Two equal rooms joined by two doors

The hard box 0 < x < 16, 0 < y < 6 has a thin hard wall at x = 8, open for 0 < y < 2 and 3 < y < 5. Bound the lowest levels of the continuum −∇².

Bounds, including those on the lowest level's shift, are rounded outwards (lower ones down, upper ones up). Gaps and the shift come from the printed numbers.

Without the wall, the first levels are 73π²/2304 = 0.3127 and 25π²/576 = 0.42837. With the doors shut, the first is 25π²/576 = 0.42837. At energy E, the mode sin qy with q = mπ/6 has κ = √(q² − E), and with unit value at the wall and zero at both ends, its slope drops there by D = 2κ coth 8κ.

Weinstein's method lowers the levels by relaxing ψ = 0 on the wall to the single condition ∫gψ dy = 0. Take g = 9 on (2, 2.25), 5 on (2.25, 2.75), 12 on (2.75, 3), 8 on (5, 5.25) and 1 on (5.25, 6), so that G = ∫g sin qy dy = [9 cos(2q) − 4 cos(9q/4) + 7 cos(11q/4) − 12 cos(3q) + 8 cos(5q) − 7 cos(21q/4) − cos(6q)]/q. At E = 0.403:

m | κ | D | G | G²/D ≤
1 | 0.35895i | −2.594 | 8.445 | −27.49
2 | 0.8328 | 1.666 | 1.544 | 1.44
3 | 1.437 | 2.874 | −2.740 | 2.62
4 | 1.996 | 3.992 | −7.371 | 13.62
5 | 2.540 | 5.080 | 3.940 | 3.06
6 | 3.077 | 6.154 | 2.919 | 1.39
7 | 3.610 | 7.220 | 0.529 | 0.04
8 | 4.1404 | 8.281 | −1.671 | 0.34
9 | 4.6694 | 9.339 | −1.373 | 0.21
10 | 5.197 | 10.39 | 2.064 | 0.42

The later terms add at most 4.02, for a total of at most −0.33. A negative total means that the constraint removes the one level below E, so λ₁ ≥ 0.403. From above, let ψ solve −∇²ψ = Eψ in each room. Across the doors it is piecewise linear, with 0 at the ends and 3 at 1, 4 at 1.5, 6 at 3.5, 6 at 4 and 5 at 4.5. Its transform is F = [sin(q) + 10 sin(3q/2) − 8 sin(2q) − 12 sin(3q) + 12 sin(7q/2) + 2 sin(4q) + 8 sin(9q/2) − 10 sin(5q)]/q². At E = 0.409:

m | κ | D | F | F²D ≤
1 | 0.3672115i | −3.5518 | 9.5671 | −325.0
2 | 0.8292 | 1.658 | −2.858 | 13.6
3 | 1.4347 | 2.869 | 2.935 | 24.8
4 | 1.9944 | 3.989 | 6.515 | 169.4
5 | 2.5387 | 5.077 | −3.053 | 47.4
6 | 3.076 | 6.152 | −1.418 | 12.4
7 | 3.609 | 7.218 | 0.125 | 0.2
8 | 4.1397 | 8.279 | −0.444 | 1.7
9 | 4.669 | 9.338 | 0.056 | 0.1
10 | 5.197 | 10.39 | −0.177 | 0.4

The later terms add at most 42.1, for a total of at most −12.9. This has the sign of ∫|∇ψ|² − Eψ², so λ₁ ≤ 0.409. With several functions of each kind the sums become matrices, whose negative eigenvalues count the levels. The first row below starts afresh, with a constant g on each piece of wall and a single hat function in each door, and later rows subdivide these, most finely near the wall's tips. Levels that the first row already fixes to within 0.05% are left out.

functions g, ψ | λ₁ | λ₃ | λ₅ | λ₁'s gap/shift | time
2, 2 | 0.400 to 0.413 | 0.781 to 0.825 | 1.184 to 1.222 | 55% | 0.1 s
7, 8 | 0.4033 to 0.4065 | 0.792 to 0.804 | 1.204 to 1.211 | 14% | 0.2 s
14, 15 | 0.40445 to 0.40527 | 0.7961 to 0.7991 | 1.206 to 1.209 | 3.5% | 0.2 s
31, 32 | 0.404805 to 0.404874 | 0.7973 to 0.7977 | 1.207 to 1.208 | 0.29% | 0.5 s

The shift of λ₁ from the shut room is 0.02349 to 0.02357, and the table divides by the first. This shift is also the splitting from the lowest odd state, since that ignores the doors.